Casimir inequalities for a spin-(½, ½, 2) Heisenberg strip with three sites, one heptagon and one octagon per cell

Each cell n ∈ ℤ has spins aₙ, bₙ and cₙ of lengths ½, ½ and 2 (ħ = 1), and

H = Σₙ [aₙ·bₙ + aₙ·bₙ₊₁ + bₙ·cₙ + cₙ·aₙ₊₂].

Bound the ground-state energy per cell, e, in exact rationals by adding angular momenta.

Bounds and percentage ranges are rounded outwards (lower ends down, upper ends up), but a fraction's decimal after ≈ is rounded to the nearest. The gap and percentages come from the printed bounds.

Averaged over n, let x = ⟨aₙ·bₙ⟩, y = ⟨aₙ·bₙ₊₁⟩ and z = ⟨bₙ·cₙ + cₙ·aₙ₊₂⟩/2, so that e = x + y + 2z. A block here is two groups of spins, with one coupling inside each and one between them. The pairs in a group of total length A add up to [A(A + 1) − Σs(s + 1)]/2, and groups of lengths A ≥ B have a scalar product in [−B(A + 1), AB]. A block's lowest level, averaged over its images under the lattice's symmetries, is a linear inequality on the means, and a linear program combines these.

Single bonds give x ≥ −3/4, y ≥ −3/4 and z ≥ −3/2, so e ≥ −3/4 − 3/4 − 3 = −9/2 = −4.5.

Blocks of three spins:
- b₁·(a₁ + c₁) ≥ −½×(5/2 + 1), so x + z ≥ −7/4 (the last optimum had −9/4).
- b₂·(a₁ + c₂) ≥ −½×(5/2 + 1), so y + z ≥ −7/4 (was −9/4).
Then e = (x + z) + (y + z) ≥ −7/4 − 7/4 = −7/2 = −3.5. An optimal point is x = −1/2, y = −1/2, z = −5/4. Such blocks of four, five or six gain nothing in x, y and z alone.

Bring in the uncoupled p = ⟨aₙ·cₙ + cₙ·bₙ₊₂⟩/2, q = ⟨aₙ·aₙ₊₁ + bₙ·bₙ₊₁⟩/2, r = ⟨aₙ·cₙ₊₁ + cₙ·bₙ₊₃⟩/2 and t = ⟨aₙ·aₙ₊₂ + bₙ·bₙ₊₂⟩/2, which must cancel in the end:
- With a₁ + a₂ + c₂ of length 1, 2 or 3, 6 b₂·(a₁ + a₂ + c₂) + a₁·a₂ + a₁·c₂ + a₂·c₂ is at least −6 − 11/4 = −35/4, −9 − 3/4 = −39/4 or −12 + 9/4 = −39/4, so 6x + 6y + 6z + p + q + r ≥ −39/4.
- With c₁ + a₃ of length 3/2 or 5/2, −5 a₁·(c₁ + a₃) + c₁·a₃ is at least −15/4 − 3/2 = −21/4 or −25/4 + 1 = −21/4, so z − 5p − 5t ≥ −21/4.
- With a₁ + a₂ of length 0 or 1, −c₂·(a₁ + a₂) + 2 a₁·a₂ is at least 0 − 3/2 = −3/2 or −2 + 1/2 = −3/2, so −p + 2q − r ≥ −3/2.
- With a₁ + a₃ of length 0 or 1, −2 a₂·(a₁ + a₃) + a₁·a₃ is at least 0 − 3/4 = −3/4 or −1 + 1/4 = −3/4, so −4q + t ≥ −3/4.
- a₁·c₂ ≤ ½×2, so r ≤ 1.
Then e = (1/6)(6x + 6y + 6z + p + q + r) + (59/60)z + (1/60)(z − 5p − 5t) + (1/12)(−p + 2q − r) + (1/12)(−4q + t) − (1/12)r ≥ −13/8 − 59/40 − 7/80 − 1/8 − 1/16 − 1/12 = −83/24 ≈ −3.4583. An optimal point is x = −5/24, y = −1/4, z = −3/2, p = 5/6, q = 1/6, r = 1, t = −1/12.

All two-group blocks of up to six among nine consecutive spins (ordered a₁, b₁, c₁, a₂, …), with 17 unknowns, give e ≥ −3.4352 from 16 inequalities, a separate certificate that is not printed. The uncoupled p, q, r and t were picked with hindsight, by trying subsets of the means in this program's certificate.

From above, take products of blocks in which two groups at full length are coupled to their least total spin. The projection theorem gives the moments, and a bond between blocks has their product. Periods of 1, 2 and 3 cells were searched.
- Single spins, repeated every two cells: point a₁, b₁, c₂ up and c₁, a₂, b₂ down. Then x = 1/4, y = −1/4 and z = −1, so e ≤ −2.
- Pairs, repeated every two cells: couple c₁ with a₃ to total spin 3/2, pointing up, so that ⟨c₁·a₃⟩ = −3/2, ⟨cᶻ₁⟩ = 9/5 and ⟨aᶻ₃⟩ = −3/10; likewise c₂ with b₂, pointing down; point a₂ up and b₁ down. Then x = 3/20, y = (−9/100 − 1/4)/2 = −17/100 and z = (−2×9/10 − 2×3/2)/4 = −6/5, so e ≤ −121/50 = −2.42.
- Up to five spins, repeated every two cells: couple c₁ with b₁ + a₃ (spin 1) to total spin 1, pointing up, so that, for example, ⟨b₁·c₁⟩ = −3/2, ⟨cᶻ₁⟩ = 3/2 and ⟨bᶻ₁⟩ = −1/4; likewise c₂ with b₂ + a₄, pointing down. Then x = 1/16, y = −1/16 and z = −3/2, so e ≤ −3.

Numerically, locally translation-invariant density matrices on 8 spins certify e ≥ −3.349 (1 s for the best cluster tried), and a matrix-product state of bond dimension 32 certifies e ≤ −3.221 (3 s). The gap between the rational bounds −3.4352 (from all two-group blocks) and −3 is 0.435, about 14% of |e| ≈ 3.221. By the numerical bounds, the rational lower bound's own error is 19 to 50% of that gap.

The matrix-product state has x = −0.151, y = −0.188, z = −1.441, p = 0.441, q = 0.063, r = 0.642 and t = −0.074 (uncertified). Its excess over −83/24, which includes its own error, is the sum of each inequality's slack times its multiplier:

inequality | slack | multiplier | product
6x + 6y + 6z + p + q + r ≥ −39/4 | 0.216 | 1/6 | 0.036
z ≥ −3/2 | 0.059 | 59/60 | 0.058
z − 5p − 5t ≥ −21/4 | 1.974 | 1/60 | 0.033
−p + 2q − r ≥ −3/2 | 0.543 | 1/12 | 0.045
−4q + t ≥ −3/4 | 0.424 | 1/12 | 0.035
r ≤ 1 | 0.358 | 1/12 | 0.030

These products, from the rounded means, add up to 0.237.

With coupling J on the z bonds, e = x + y + 2Jz. Keep to coupled pairs. Other blocks then matter too:
- a₁·(b₁ + b₂) ≥ −½×(1 + 1), so x + y ≥ −1.
- b₂·(a₁ + a₂ + c₂) ≥ −½×(3 + 1), so x + y + z ≥ −2.

J | optimal x, y, z | e ≥
0 to 1/2 | −1/4, −3/4, −1 | −1 − 2J
1/2 to 4 | −1/4, −1/4, −3/2 | −1/2 − 3J